Extended Bose–Hubbard model on the chain at fixed chemical potential: moment bootstrap

Each site of the infinite chain holds any number of bosons, n = b†b. A site has 2 neighbours.
H = −Σ_⟨ij⟩ (b_i†b_j + h.c.) + ½ Σ_⟨ij⟩ n_i n_j + Σ n_i(n_i − 1) − (5/2) Σ n_i.
Bound e, the lowest energy per site over all particle numbers.

Bounds and proved ranges are rounded outwards (lower ends down, upper ends up). Gaps come from the rounded bounds.

For a first lower bound, dropping (b_i − b_j)†(b_i − b_j) ≥ 0 and n_i n_j ≥ 0 from every bond leaves n(n − 1) − (9/2)n on each site. For n = 0, 1, 2, … this convex function starts 0, −9/2, −7, −15/2, −6, −5/2, so e ≥ −15/2.

Trial states give the upper bounds −3.9109 from a mean-field product with ⟨n⟩ = 1.68 and |⟨b⟩| = 1.24; −4.0769 from a product of clusters of 4 sites; −4.1276, −4.1637, −4.1681 and −4.1686 from matrix-product states of bond dimension 2, 4, 8 and 12.

The bootstrap works with the moments of a large periodic lattice's ground state, which stays a ground state when averaged over the space group, complex conjugation and the global phase. Let 1 be a neighbour of site 0, and average over the choices. Then
e = −(5/2)⟨n⟩ + ⟨b†²b²⟩ − 2⟨b₀†b₁⟩ + ½⟨n₀n₁⟩.
Minimizing this under constraints that the ground state obeys gives a lower bound. For any operators O, the matrix ⟨O†O′⟩ is positive (positivity), and ⟨[H, O]⟩ = 0 (stationarity). As no O can lower the energy, the matrix G(O, O′) = ½⟨O†[H, O′] + O′†[H, O]⟩ is positive too (stability). For example,
G(b, b) = (5/2)⟨n⟩ − 2⟨b†²b²⟩ + 2⟨b₀†b₁⟩ − ⟨n₀n₁⟩
G(b†, b†) = −5/2 + (5/2)⟨n⟩ + 2⟨b†²b²⟩ − 2⟨b₀†b₁⟩ + ⟨n₀n₁⟩
G(n, n) = 2⟨b₀†b₁⟩
G(b², b²) = 3⟨b†²b²⟩ − 4⟨b†³b³⟩ + 4⟨b₀†²b₀b₁⟩ − 2⟨b₀†²b₁†b₀²b₁⟩
G(b†b², b†b²) = ½⟨b†²b²⟩ − (7/2)⟨b†³b³⟩ − 2⟨b†⁴b⁴⟩ + 4⟨b₀†²b₀b₁⟩ − ⟨b₀†²b₁†b₀²b₁⟩ + 2⟨b₀†³b₀²b₁⟩ − ⟨b₀†³b₁†b₀³b₁⟩
G(b†², b†²) = −6 + 16⟨n⟩ + 21⟨b†²b²⟩ + 4⟨b†³b³⟩ − 8⟨b₀†b₁⟩ + 8⟨n₀n₁⟩ − 4⟨b₀†²b₀b₁⟩ + 2⟨b₀†²b₁†b₀²b₁⟩
G(b, b†b²) = ½⟨b†²b²⟩ − 2⟨b†³b³⟩ + 2⟨b₀†²b₀b₁⟩ − ⟨b₀†²b₁†b₀²b₁⟩

The first rung is positivity for the operators 1, b₀², b₀³, and b, b† and n on site 0 and its 2 neighbours. Later rungs add stationarity and stability, which grow with the moments in use, and these groups of operators with their adjoints (not counting any that the first rung has):
hops (16 operators): b_i†b_j, n_j on bonds with an end within two steps
far (24 operators): b within seven steps
two-step (6 operators): b_i†b_k for two-step paths that contain site 0
cubics (70 operators): b_i, n_i b_i, n_i b_j, b_i†b_j² on the hops' bonds
pairs (25 operators): b_i², b_i b_j there
quartics (37 operators): b_i†²b_i², b_i†²b_i b_j, n_i n_j there
integers: ⟨O†(n₀ − m)(n₀ − m − 1)O′⟩ is positive, for m = 0…3 and O of degree 2 or less
Each dual certificate is checked in interval arithmetic. Its residual is controlled by a priori bounds ⟨b†ᵏbᵏ⟩ ≤ 3.3, 7.4, 15, 24, … for k = 1, 2, …, which follow from G(bᵏ, bᵏ) ≥ 0.

Each row keeps the earlier constraints. Where there was a choice, the first column shows the gap that each candidate would leave, and the best was taken. Gaps to −4.1686 are relative to the size of the best trial state's hopping energy, which is 3.20.
gap if added | added | moments | largest matrix | e ≥ | gap | seconds (other candidates excluded)
– | first rung | 7 | 4 | −5.0417 | 27% | 0.02
– | stationarity and stability | 13 | 4 | −5.0417 | 27% | 0.03
hops 4.0%, far 27%, two-step 16%, cubics 14%, pairs 27%, quartics 26%, integers 26% | hops | 83 | 20 | −4.2952 | 4.0% | 0.07
far 3.9%, two-step 3.3%, cubics 2.2%, pairs 2.8%, quartics 1.9%, integers 4.0% | quartics | 228 | 57 | −4.2295 | 1.9% | 0.3
far 1.9%, two-step 1.7%, cubics 1.3%, pairs 1.9%, integers 1.8% | cubics | 842 | 57 | −4.2112 | 1.3% | 2
far 1.3%, two-step 1.3%, pairs 1.3%, integers 1.3% | two-step | 907 | 63 | −4.2092 | 1.3% | 2
far 1.2%, pairs 1.3%, integers 1.3% | far | 1072 | 63 | −4.2073 | 1.2% | 3
pairs 1.2%, integers 1.2% | integers | 1130 | 63 | −4.2072 | 1.2% | 3
– | pairs | 1222 | 63 | −4.2071 | 1.2% | 5
The last rung has 93 stationarity equations. Its gap is 2.2% without stability, 2.0% without hops, 1.6% without cubics, 1.5% without quartics, 1.3% without two-step, 1.3% without stationarity, 1.3% without far and still 1.2% without integers or without pairs.

Some optimal moments of the first and last rungs follow. They are uncertified, and quantities at an optimum use their unrounded values. Extremizing a moment on the last rung, with the energy held below the best trial state's, proves a range for it. A dash marks a first-rung moment that isn't in e, or a range that wasn't calculated.
moment | first rung | last rung | proved range
⟨n⟩ | 1.83 | 1.72 | 1.62 to 1.81
⟨b†²b²⟩ | 1.53 | 1.98 | 1.74 to 2.24
⟨b₀†b₁⟩ | 1.83 | 1.61 | 1.51 to 1.69
⟨n₀n₁⟩ | 3.361 | 2.659 | –
⟨b†³b³⟩ | – | 1.407 | –
At the last optimum, G(b, b†b²)² ≤ G(b, b) G(b†b², b†b²) reads 0.125² ≤ 0.896 × 3.07. The density is strictly between 1 and 2, which excludes a Mott insulator of integer filling. In all, −4.2071 ≤ e ≤ −4.1686. Fitted to the last rung's moments, the operator A ≈ b₀ + 0.15n₀b₀ − 0.74 Σ_j b_j + 0.097n₀ Σ_j b_j − 0.0047 Σ_j n_j b_j has ⟨A†A⟩ = 0.010 before rounding, against 1.7 for its first term alone, so its square is a nearly tight constraint.

With stationarity, stability, hops, quartics and cubics added, at other chemical potentials:
coefficient of Σ n | e ≥ | trial state's e | ⟨n⟩
−3/2 | −2.665 | −2.625 | 1.26 to 1.48
−2 | −3.395 | −3.354 | 1.44 to 1.65
−3 | −5.113 | −5.068 | 1.78 to 1.99
−7/2 | −6.100 | −6.053 | 1.95 to 2.16